Two-mode Dicke model of 5 + 20 qubits with a direct dipole coupling

Qubits with Pauli matrices X, Y, Z form groups of N = 5 and 20, and Σₛ sums over group s. They couple to two untruncated modes through q = a + a†, q′ = b + b† and yₛ = ΣₛXᵢ/√Nₛ. In units of a's quantum,
H = a†a + b†b + 0.5Σ₁Zᵢ + Σ₂Zᵢ + 0.6qy₁ + 0.5qy₂ − 0.2q′y₁ + 0.6q′y₂ + 0.25y₁y₂.
Enclose the ground energy E over all spin sectors, and ⟨q²⟩.

Bounds are rounded outwards (lower ones down, upper ones up), and product states' energies are rounded up. Gaps come from the printed numbers.

With |A|² = A†A, a†a = |a − a†|²/4 + q²/4 − 1/2, so the commuting coordinates x = (q, q′, y₁, y₂) have the potential xᵀKx/4, with K = [1, 0, 1.2, 1; 0, 1, −0.4, 1.2; 1.2, −0.4, 0, 0.5; 1, 1.2, 0.5, 0]. The qubits' splittings are Δ = 1, 2. If each group were an oscillator (Holstein–Primakoff), the squared frequencies would be the eigenvalues of diag(1, 1, 1, 2)(K + diag(0, 0, 1, 2)), so z⁴ − 7z³ + 8.02z² + 4.32z + 0.4312 = 0 and z ≈ −0.274, −0.142, 2.07, 5.35. A negative root means that ⟨X⟩ = 0 is unstable at large N, so there is no estimate. A product state with ⟨X⟩ = 0.855, 0.635, and each mode in its best Gaussian state, gives E ≤ −23.725. Ritz's method on 18240 permutation-symmetric states about it gives E ≤ −23.908, a gain of C ≈ 0.183.

From below, subtract |A|²/4 for one operator A on each mode and each qubit, as if the ground state were a Gaussian in x.
For a: A = (a − a†) + 0.73q − 0.15q′ + 0.95y₁ + 0.51y₂. Its commutator leaves (0.73 − 1)/2 = −0.135.
For b: A = (b − b†) − 0.15q + 0.78q′ − 0.24y₁ + 0.59y₂. Its commutator leaves (0.78 − 1)/2 = −0.11.
For a qubit of group 1: A = −icY + 1.4(X − y₁/√5) + (0.42q − 0.1q′ + 0.98y₁ + 0.03y₂)/√5. Its own X has the weight 1.4 + (0.98 − 1.4)/5 = 1.316, so c = 1/1.316 ≈ 0.75988 makes the commutator supply 0.5Z. In the sum over the group, Σ(X − y/√N)² = N − y² and its cross terms cancel, so the group costs 5(c² + 1.4²)/4 ≤ 3.172.
For a qubit of group 2: A = −icY + 1.62(X − y₂/√20) + (0.49q + 0.57q′ + 0.08y₁ + 1.4y₂)/√20. Its own X has the weight 1.62 + (1.4 − 1.62)/20 = 1.609, so c = 2/1.609 ≈ 1.2430, and the cost is 20(c² + 1.62²)/4 ≤ 20.848.
Let W's rows be the linear forms in x that end each A. What is left of K is
K + diag(0, 0, 1.4², 1.62²) − WᵀW = [0.0281, −0.0108, 0.0197, 0.0176; −0.0108, 0.0342, −0.0179, 0.0213; 0.0197, −0.0179, 0.0331, 0.0157; 0.0176, 0.0213, 0.0157, 0.0553].
That is positive semidefinite, with the nonzero pivots 0.028, 0.030, 0.016, 0.0073, so E ≥ −0.135 − 0.11 − 3.172 − 20.848 = −24.265.

With more digits, and with parts of W left out:
restriction | lower bound | gap/C | time
no x in the modes' A (adiabatic) | −24.731 | 4.5 | 10 ms
W diagonal | −25.795 | 10 | 10 ms
no q or q′ in the qubits' A | −24.622 | 3.9 | 10 ms
no y in the modes' A | −24.454 | 3.0 | 10 ms
no restriction | −24.150 | 1.3 | 10 ms

Re-optimized squares give H + 0.05q² ≥ −23.338 and H − 0.05q² ≥ −26.03. Subtracting E ≤ −23.908 and dividing shows 11.4 ≤ ⟨q²⟩ ≤ 42.44 in the ground state, where a's vacuum has 1.

With one thing changed, and C taken afresh in each row:
change | product state's ⟨X⟩ | its energy | oscillator estimate | E | gap/C
mode–qubit couplings × 0.25 | 0, 0 | −22.50000 | −22.54714 | [−22.54671, −22.54658] | 0.0028
× 0.5 | 0, 0 | −22.50000 | −22.63412 | [−22.63136, −22.63041] | 0.0073
× 0.75 | 0, 0 | −22.5000 | −22.8594 | [−22.8246, −22.8152] | 0.030
× 1.5 | 0.985, 0.944 | −41.065 | unstable | [−41.293, −41.091] | 7.8
× 2 | 0.996, 0.983 | −70.6374 | unstable | [−70.7787, −70.6455] | 16
each N × 4 | 0.855, 0.635 | −94.901 | unstable | [−95.322, −95.072] | 1.5
each N × 20 | 0.855, 0.635 | −474.508 | unstable | [−474.928, −474.676] | 1.5